Four estimates tested against bounds for the transverse-field Ising model on an open chain of five sites

The bonds ⟨ij⟩ are 1–2, 2–3, 3–4, 4–5. With Pauli matrices, H = Σ J ZᵢZⱼ − Σ h Xᵢ. On which side of the lowest eigenvalue E₀ do the usual estimates from three moments of a state φ fall?
  (a) J = −1; h = 2 on sites 1, 5 and 3 elsewhere; φ is built from a configuration of lowest energy
  (b) J = −1; h = 1; φ is built from a configuration of lowest energy

Bounds are rounded outwards (lower ones down, upper ones up), while estimates and Ritz values are rounded to the nearest. Percentages come from the rounded numbers as printed.

(a) No off-diagonal element is positive, so by Perron–Frobenius some ground state is nonnegative and has every symmetry. Up to the site permutation (1 5)(2 4), and flipping all spins, the amplitudes (with their weights) are ψ₁ on ↑↑↑↑↑ (2), ψ₂ on ↓↑↑↑↑ (4), ψ₃ on ↑↓↑↑↑ (4), ψ₄ on ↑↑↓↑↑ (2), ψ₅ on ↓↓↑↑↑ (4), ψ₆ on ↓↑↓↑↑ (4), ψ₇ on ↓↑↑↓↑ (4), ψ₈ on ↓↑↑↑↓ (2), ψ₉ on ↑↓↓↑↑ (4), ψ₁₀ on ↑↓↑↓↑ (2). The weight w counts the configurations that share an amplitude. H is symmetric for the squared norm Σ wψ², and ⟨H⟩ = Σ wψ(Hψ)/Σ wψ². On the amplitudes, H acts as
  (Hψ)₁ = −4ψ₁ − 4ψ₂ − 6ψ₃ − 3ψ₄
  (Hψ)₂ = −2ψ₁ − 2ψ₂ − 3ψ₅ − 3ψ₆ − 3ψ₇ − 2ψ₈
  (Hψ)₃ = −3ψ₁ − 2ψ₅ − 2ψ₇ − 3ψ₉ − 3ψ₁₀
  (Hψ)₄ = −3ψ₁ − 4ψ₆ − 6ψ₉
  (Hψ)₅ = −3ψ₂ − 2ψ₃ − 5ψ₅ − 3ψ₆ − 2ψ₉
  (Hψ)₆ = −3ψ₂ − 2ψ₄ − 3ψ₅ + 2ψ₆ − 3ψ₇ − 2ψ₁₀
  (Hψ)₇ = −3ψ₂ − 2ψ₃ − 3ψ₆ − ψ₇ − 2ψ₉
  (Hψ)₈ = −4ψ₂ − 6ψ₉ − 3ψ₁₀
  (Hψ)₉ = −3ψ₃ − 3ψ₄ − 2ψ₅ − 2ψ₇ − 3ψ₈
  (Hψ)₁₀ = −6ψ₃ − 4ψ₆ − 3ψ₈ + 4ψ₁₀

φ = (1, 0, 0, 0, 0, 0, 0, 0, 0, 0) has Hφ = (−4, −2, −3, −3, 0, 0, 0, 0, 0, 0) and H²φ = (51, 12, 12, 12, 12, 12, 12, 8, 18, 18). Its means of H, H² and H³ are −8/2, 102/2, −720/2, so its energy is η = −4, with variance σ² = 35 and third central moment κ = 124. In the span of φ and Hφ, the Ritz values are η + y ± √(y² + σ²) with y = κ/(2σ²), here −78/35 ± √(3844/1225 + 35) ≈ −8.404, 3.947, and φ's squared overlap with the lower state is p = [1 + y/√(y² + σ²)]/2 ≈ 0.643.

For any positive ψ, the lowest level is a weighted average of the entry-by-entry ratios Hψ/ψ, as the overlap of ψ with that nonnegative ground state shows. So the least ratio is a lower bound (Barta), while ⟨H⟩ is an upper bound. ψ = (60, 48, 41, 42, 49, 35, 33, 39, 40, 29) gives Hψ = (−804, −645, −551, −560, −656, −462, −444, −519, −530, −387), with ratios of about −13.4, −13.44, −13.44, −13.33, −13.39, −13.2, −13.45, −13.31, −13.25, −13.34. The least gives E₀ ≥ −148/11 ≥ −13.4546, and ⟨H⟩ = (−96480 − 123840 − 90364 − 47040 − 128576 − 64680 − 58608 − 40482 − 84800 − 22446)/(7200 + 9216 + 6724 + 3528 + 9604 + 4900 + 4356 + 3042 + 6400 + 1682) ≤ −13.3678.

Hence −13.4546 ≤ E₀ ≤ −13.3678, a gap of 0.93% of the trial energy's depth below the best unsymmetrized configuration (at −4). Numerically (uncertified) E₀ ≈ −13.3684, so the lower bound has over 99% of the slack.

Set against that enclosure, the estimates from φ (with the Ritz values and p unrounded) are
  Weinstein, η − σ: −9.916, above E₀
  Temple, η − σ²/(β − η) with the upper Ritz value for β: −8.404, above E₀
  Davidson, which multiplies the lower Ritz value's gain on η by 2 − p: −9.975, above E₀
  connected moments, η − σ⁴/κ: −13.879, below E₀
Temple's formula has returned the lower Ritz value, an upper bound: it needs a β that is at most the second level. Weinstein's interval η ± σ always holds some level, but here not the lowest.

(b) Now
  (Hψ)₁ = −4ψ₁ − 2ψ₂ − 2ψ₃ − ψ₄
  (Hψ)₂ = −ψ₁ − 2ψ₂ − ψ₅ − ψ₆ − ψ₇ − ψ₈
  (Hψ)₃ = −ψ₁ − ψ₅ − ψ₇ − ψ₉ − ψ₁₀
  (Hψ)₄ = −ψ₁ − 2ψ₆ − 2ψ₉
  (Hψ)₅ = −ψ₂ − ψ₃ − 3ψ₅ − ψ₆ − ψ₉
  (Hψ)₆ = −ψ₂ − ψ₄ − ψ₅ + 2ψ₆ − ψ₇ − ψ₁₀
  (Hψ)₇ = −ψ₂ − ψ₃ − ψ₆ + ψ₇ − ψ₉
  (Hψ)₈ = −2ψ₂ − 2ψ₉ − ψ₁₀
  (Hψ)₉ = −ψ₃ − ψ₄ − ψ₅ − ψ₇ − ψ₈
  (Hψ)₁₀ = −2ψ₃ − 2ψ₆ − ψ₈ + 4ψ₁₀

φ = (1, 0, 0, 0, 0, 0, 0, 0, 0, 0) has Hφ = (−4, −1, −1, −1, 0, 0, 0, 0, 0, 0) and H²φ = (21, 6, 4, 4, 2, 2, 2, 2, 2, 2). Its means of H, H² and H³ are −8/2, 42/2, −216/2, so η = −4, with σ² = 5 and κ = 16. The Ritz values are −12/5 ± √(64/25 + 5) ≈ −5.150, 0.350, and p ≈ 0.791.

ψ = (49, 26, 17, 16, 22, 11, 10, 14, 13, 7) gives Hψ = (−298, −158, −101, −97, −133, −59, −57, −85, −79, −42), with ratios of about −6.08, −6.08, −5.94, −6.06, −6.05, −5.36, −5.7, −6.07, −6.08, −6. The least gives E₀ ≥ −298/49 ≥ −6.0817, and ⟨H⟩ = (−29204 − 16432 − 6868 − 3104 − 11704 − 2596 − 2280 − 2380 − 4108 − 588)/(4802 + 2704 + 1156 + 512 + 1936 + 484 + 400 + 392 + 676 + 98) = −9908/1645 ≤ −6.0231.

Hence −6.0817 ≤ E₀ ≤ −6.0231, a gap of 2.9% of the trial energy's depth below the best unsymmetrized configuration (at −4). Numerically E₀ ≈ −6.0267, so the lower bound has 94% of the slack.

Set against that enclosure, the estimates from φ (with the Ritz values and p unrounded) are
  Weinstein: −6.236, below E₀
  Temple: −5.150, above E₀
  Davidson: −5.390, above E₀
  connected moments: −5.563, above E₀